Second-order bounds on the C7–C8 π bond order in thioxanthone

Thioxanthone, C₁₃H₈OS, has the SMILES O=c1c2ccccc2sc2ccccc12, whose order numbers its heavy atoms. It is held planar, with these (y, z) in Å and their images under y → −y: O1 (0, 2.50), C2 (0, 1.27), C3 (−1.28, 0.52), C4 (−2.47, 1.27), C5 (−3.71, 0.66), C6 (−3.79, −0.74), C7 (−2.63, −1.50), C8 (−1.36, −0.89), S9 (0, −1.94). Hydrogens lie on the outer bisectors, with C–H = 1.09 Å. Ĥ is the Coulomb Hamiltonian of 6 of its 16 valence π electrons (104 electrons in all are frozen) in 10 orbitals: π₆² π₇² π₈² of Hartree–Fock (RHF) in 6-31G, and the 7 virtual π combinations closest to the STO-3G space. Its rounded integrals define a finite-basis problem, not the continuum one. Energies are in Eh, with totals counted from E(RHF) = −969.079 Eh. The Fock levels are π₆ −0.356 (16% on O1), π₇ −0.353 (17% each on C15 and C3), π₈ −0.298 (33% on S9), π₉ 0.124 (23% on C2), π₁₀ 0.187 (16% each on C10 and C8), π₁₁ 0.215, π₁₂ 0.223 (13% each on C14 and C4), π₁₃ 0.312 (28% on C2), π₁₄ 0.428 and π₁₅ 0.472 (13% each on C15 and C3). Percentages are uncertified weights of orbitals on atoms and, below, of vectors in excitations i → a of the RHF determinant (only the largest are listed).

ψ is the lowest of 2510 ¹A₁ states (in C₂v), and A is the C7–C8 π bond order, ½(u†v + v†u) summed over spin, for their atomic p_x orbitals u and v, averaged over its C₂v images. Operators are projected on these states. Atomic orbitals are the valence STO-3G functions, projected on all valence π orbitals, inactive ones included, and Löwdin-orthogonalized. Enclose ⟨A⟩ in ψ with a width quadratic in the error of the trial states φ: configuration interaction truncated by excitation rank. A sharp floor under the second level may be used. Bounds are rounded outwards. Widths are taken from the printed bounds; other table entries, intermediate steps and diagnostics use unrounded values.

As exceptions, shares of the width and ratios quoted in the text come from the printed numbers. The bound s on the sine of φ's angle to ψ is rounded up.

The one-electron matrix of A has the rounded eigenvalues −0.245, −0.226, 0 (×6), 0.045, 0.135, and the frozen electrons add 0.583. Filling the unrounded ones from either end with 3 pairs gives A₋ = −0.37 ≤ A ≤ A₊ = 0.95. The second ¹A₁ level (79% π₈ → π₉), rounded down, is β = 0.216. A verified Cholesky factorization of Ĥ − β plus a rank-one term proves that only ψ lies below it (this step needs the whole matrix, and is not timed below). Let E and a be the means in φ, r = (Ĥ − E)φ, σ = ‖r‖ and f = (A − a)φ. By Temple and Eckart, the sine of φ's angle to ψ is at most s = σ/√(σ² + (β − E)²).

For x ⊥ φ, subtracting [Ĥ, |x⟩⟨φ| − |φ⟩⟨x|] from A leaves ⟨A⟩ unchanged since ψ is an eigenstate (the hypervirial theorem). In φ, the mean becomes a′ = a − 2⟨r, x⟩ and the spread ρ = ‖f − Kx‖, where K is Ĥ − E projected off φ. Splitting ψ along and across φ then puts ⟨A⟩ between a′ ∓ 2sρ + s²(A∓ − a′ ∓ 2σ‖x‖), and solving Kx ≈ f removes the term linear in s.

CISDTQ has E = −0.0378 and σ = 0.005870, so s = 0.005870/√(0.005870² + 0.2538²) ≈ 0.0232. It has a = 0.615422, ‖f‖ = 0.2063 and ⟨r, f⟩ = −1.12×10⁻⁶. On f, K has mean 0.39753 and root mean square 0.43467, so the best multiple is x = (0.39753/0.43467²) f = 2.10 f, with ρ = 0.2063×√(1 − (0.39753/0.43467)²) ≈ 0.0834. With x minimizing ρ among m vectors f, Kf, …:
m | ms | ρ | ‖x‖ | a′ | 2sρ | lower | upper
0 | – | 0.206 | 0 | 0.615422 | 0.00954 | 0.605 | 0.626
1 | 29 | 0.0834 | 0.434 | 0.615426 | 0.00386 | 0.6110 | 0.6195
2 | 59 | 0.0376 | 0.560 | 0.615396 | 0.00174 | 0.6131 | 0.6174
4 | 110 | 0.0139 | 0.608 | 0.615412 | 0.000644 | 0.6142 | 0.6163
8 | 160 | 0.00150 | 0.622 | 0.615412 | 6.93×10⁻⁵ | 0.61481 | 0.61567
16 | 240 | 1.81×10⁻⁵ | 0.623 | 0.615412 | 8.38×10⁻⁷ | 0.61488 | 0.61560

At m = 16 the bounds are 0.615412 − 8.38×10⁻⁷ − 0.000535×(0.985 + 0.0073) and 0.615412 + 8.38×10⁻⁷ + 0.000535×(0.335 + 0.0073). The two terms in ρ are then 0.23% of the width, against 91% at m = 0. The last x is 30% π₈ → π₉, 19% π₇ → π₁₀ and 16% π₆ → π₁₂, and its largest contributions to a′ − a are −1.0×10⁻⁶ (π₆² π₇² π₈ → π₉ π₁₁² π₁₃²), 8.9×10⁻⁷ (π₆² π₇² π₈ → π₉² π₁₁² π₁₂) and 8.4×10⁻⁷ (π₆² π₇² π₈ → π₉² π₁₀ π₁₁ π₁₂).

Diagonalization gives 0.61541, from which these errors are counted. Each row uses the first m within 15% of its best width, and the last column divides its width by 0.00376, the distance from RHF's 0.61917 to the uncertified true 0.61541 (A₋ or A₊ marks a bound no better than that):
φ | dimension | σ | s | error of a | of the last a′ | width at m = 0 | m used | lower | upper | relative width
RHF | 1 | 0.179 | 0.639 | 0.0038 | 0.00092 | 1.1 | 2 | 0.06 | 0.91 | 230
CISD | 133 | 0.0458 | 0.179 | 0.00063 | 9.6×10⁻⁵ | 0.20 | 8 | 0.581 | 0.629 | 13
CISDT | 600 | 0.0384 | 0.151 | 0.00018 | 4.8×10⁻⁵ | 0.16 | 8 | 0.591 | 0.625 | 9.0
CISDTQ | 1518 | 0.00587 | 0.0232 | 1.1×10⁻⁵ | 1.2×10⁻⁶ | 0.021 | 16 | 0.61488 | 0.61560 | 0.19
CISDTQ5 | 2256 | 0.00311 | 0.0123 | 1.6×10⁻⁶ | 4.0×10⁻⁷ | 0.011 | 16 | 0.61526 | 0.61547 | 0.056

From CISD to CISDTQ5, s falls 15-fold, the plain width 18-fold and the corrected one 230-fold. The RHF value, 0.619174, is first excluded by CISDTQ, and CISDTQ5 proves that correlation in this space lowers ⟨A⟩ by 0.00370 to 0.00392. Of the uncertified shift, −0.00376, changes of occupation (chiefly π₆ −0.036, π₇ −0.038, π₈ −0.024, π₉ +0.027 and π₁₁ +0.024) supply −0.00302. The other −0.00074 is off-diagonal, A_pq times the density matrix, with its largest terms from π₈–π₉ (2×0.0487×(−0.0133) ≈ −0.0013), π₁₀–π₁₁ (2×0.0874×0.00694 ≈ 0.0012) and π₇–π₁₀ (2×0.0660×(−0.00736) ≈ −0.00097).